Josephson array at offset charge 1/2 on the star lattice: moment bootstrap

On the infinite star lattice (the 3.12.12 tiling, whose triangles are joined by link bonds), each site has a phase θ and an integer charge n = −i∂/∂θ. A site has 2 triangle bonds and 1 link bond. With ν = n − 1/2 and θ_ij = θ_i − θ_j,
H = ½ Σ ν_i² − (1/8) Σ_triangle cos θ_ij − (1/32) Σ_link cos θ_ij.
Bound the ground-state energy per site, e.

Bounds and proved ranges are rounded outwards (lower ends down, upper ends up). Gaps come from the rounded bounds.

A first lower bound is an uncertainty relation. Let C + iS = (1/8) Σ_triangle exp i(θ − θ_j) + (1/32) exp i(θ − θ_link) around a site, so that C² + S² ≤ 81/1024. For A = ν − i(0.8)S, A†A ≥ 0 reads ν² ≥ 0.8C − 0.64S². A site's energy is at least ½ν² − ½C ≥ 0.32C² − 0.1C − 0.0253125, so e ≥ −0.034. Using instead ν² ≥ 1/4 and C ≤ 9/32 gives −1/64.

Trial states give the upper bounds 0.0847 from a mean-field product with ⟨n⟩ = 0.50 and |⟨exp iθ⟩| = 0.57; 0.0748 from a product of clusters of 3 sites.

The bootstrap works with the moments of a large periodic lattice's ground state, which stays a ground state when averaged over the space group, complex conjugation, the global phase and (θ, ν) → (−θ, −ν). Let 1 be a neighbour of site 0 across a triangle bond and 2 be a neighbour across a link bond, with a prime for another such neighbour, and average over the choices. Products are Weyl-ordered. Then
e = ½⟨ν²⟩ − (1/8)⟨cos(θ₀ − θ₁)⟩ − (1/64)⟨cos(θ₀ − θ₂)⟩.
Minimizing this under constraints that the ground state obeys gives a lower bound. For any operators O, the matrix ⟨O†O′⟩ is positive (positivity), and ⟨[H, O]⟩ = 0 (stationarity). As no O can lower the energy, the matrix G(O, O′) = ½⟨O†[H, O′] + O′†[H, O]⟩ is positive too (stability). For example,
⟨[H, ν₀ exp i(θ₀ − θ₁)]⟩ = −1/16 − (1/16)⟨cos(θ₁ − θ₁′)⟩ − (1/64)⟨cos(θ₁ − θ₂)⟩ − ⟨ν₀ν₁ cos(θ₀ − θ₁)⟩ + ⟨ν₀² cos(θ₀ − θ₁)⟩ + (1/16)⟨cos(2θ₀ − 2θ₁)⟩ + (1/16)⟨cos(2θ₀ − θ₁ − θ₁′)⟩ + (1/64)⟨cos(2θ₀ − θ₁ − θ₂)⟩ = 0
⟨[H, ν₀ exp i(θ₀ − θ₂)]⟩ = −1/64 − (1/8)⟨cos(θ₁ − θ₂)⟩ − ⟨ν₀ν₂ cos(θ₀ − θ₂)⟩ + ⟨ν₀² cos(θ₀ − θ₂)⟩ + (1/64)⟨cos(2θ₀ − 2θ₂)⟩ + (1/8)⟨cos(2θ₀ − θ₁ − θ₂)⟩ = 0
G(ν, ν) = (1/8)⟨cos(θ₀ − θ₁)⟩ + (1/64)⟨cos(θ₀ − θ₂)⟩
G(exp(iθ), exp(iθ)) = 1/2
G(ν exp(iθ), ν exp(iθ)) = 1/8 + (3/2)⟨ν²⟩ + (1/8)⟨cos(θ₀ − θ₁)⟩ + (1/64)⟨cos(θ₀ − θ₂)⟩
G(exp(iθ), ν exp(iθ)) = 1/4 + ⟨ν²⟩

The first rung is positivity for the operators 1, ν₀, and ν_j and exp ±iθ_0j for the 3 neighbours j of site 0. Later rungs add stationarity and stability, which grow with the moments in use, and these groups of operators (not counting any that the first rung has):
phases (22 operators): exp iθ within four steps
far (34 operators): ν and exp iθ_ij on bonds with an end within two steps
two-step (14 operators): exp iθ_ik for two-step paths ijk that contain site 0
doubles (24 operators): exp 2iθ_ij on bonds at site 0, and exp ±i(θ_ji + θ_jk) for paths ijk that contain site 0
kicks (20 operators): exp iθ_i times 1, ν_i, ν_j or exp iθ_ij on the same bonds
currents (12 operators): ν_i exp ±iθ_ij there
integers: ⟨O†N(N − 1)O′⟩ is positive for phase factors O, as N = n₀ or n₀ + n_j is a whole number
Each dual certificate is checked in interval arithmetic. Its residual is controlled by a priori bounds from ⟨ν²⟩ ≤ 0.54, which holds because e is at most the energy of n = 0.

Each row keeps the earlier constraints. Where there was a choice, the first column shows the gap that each candidate would leave, and the best was taken. Gaps to 0.0748 are relative to the best trial state's gain over the state n = 0, which is 1/8 − 0.0748 = 0.0502.
gap if added | added | moments | largest matrix | e ≥ | gap | seconds (other candidates excluded)
– | first rung | 11 | 11 | −0.0204 | 190% | 0.01
phases 190%, far 188%, two-step 186%, doubles 172%, kicks 170%, currents 170%, integers 74%, stationarity 190%, stability 190% | integers | 52 | 11 | 0.0378 | 74% | 0.02
phases 74%, far 71%, two-step 71%, doubles 55%, kicks 28%, currents 28%, stationarity 73%, stability 74% | kicks | 63 | 20 | 0.0608 | 28% | 0.03
phases 23%, far 28%, two-step 28%, doubles 28%, currents 22%, stationarity 23%, stability 23% | currents | 65 | 23 | 0.0636 | 22% | 0.05
phases 18%, far 19%, two-step 19%, doubles 20%, stationarity 21%, stability 20% | phases | 121 | 38 | 0.0660 | 18% | 0.07
far 17%, two-step 17%, doubles 17%, stationarity 17%, stability 17% | stability | 334 | 38 | 0.0664 | 17% | 0.2
far 16%, two-step 16%, doubles 16%, stationarity 16% | stationarity | 334 | 38 | 0.0669 | 16% | 0.3
far 15%, two-step 15%, doubles 15% | two-step | 392 | 38 | 0.0672 | 15% | 0.2
far 15%, doubles 15% | doubles | 481 | 61 | 0.0675 | 15% | 0.4
– | far | 731 | 93 | 0.0676 | 14% | 0.9
The last rung has 99 stationarity equations. Its gap is 167% without integers, 16% without currents, 15% without doubles, 15% without stability, 15% without kicks, 15% without stationarity, 15% without far, 15% without two-step and still 14% without phases.

Some optimal moments of the first and last rungs follow. They are uncertified, and quantities at an optimum use their unrounded values. Extremizing a moment on the last rung, with the energy held below the best trial state's, proves a range for it. A dash marks a first-rung moment that isn't in e.
moment | first rung | last rung | proved range
⟨ν²⟩ | 0.039 | 0.260 | 0.255 to 0.280
⟨cos(θ₀ − θ₁)⟩ | 0.28 | 0.46 | 0.37 to 0.50
⟨cos(θ₀ − θ₂)⟩ | 0.27 | 0.28 | 0.004 to 0.46
⟨ν₀ν₁⟩ | – | −0.10 | −0.14 to 0.02
⟨cos(2θ₀ − 2θ₁)⟩ | – | 0.019 | −0.006 to 0.067
At the last optimum, G(exp(iθ), ν exp(iθ))² ≤ G(exp(iθ), exp(iθ)) G(ν exp(iθ), ν exp(iθ)) reads 0.510² ≤ 0.500 × 0.577. In all, 0.0676 ≤ e ≤ 0.0748.

With integers, kicks, currents, phases and stability added, at other Josephson couplings:
factor | e ≥ | trial state's e | ⟨ν²⟩
1/4 | 0.1115 | 0.1137 | 0.2499 to 0.2574
1/2 | 0.0972 | 0.1015 | 0.249 to 0.268
2 | −0.003 | 0.013 | 0.251 to 0.346
4 | −0.162 | −0.134 | 0.27 to 0.47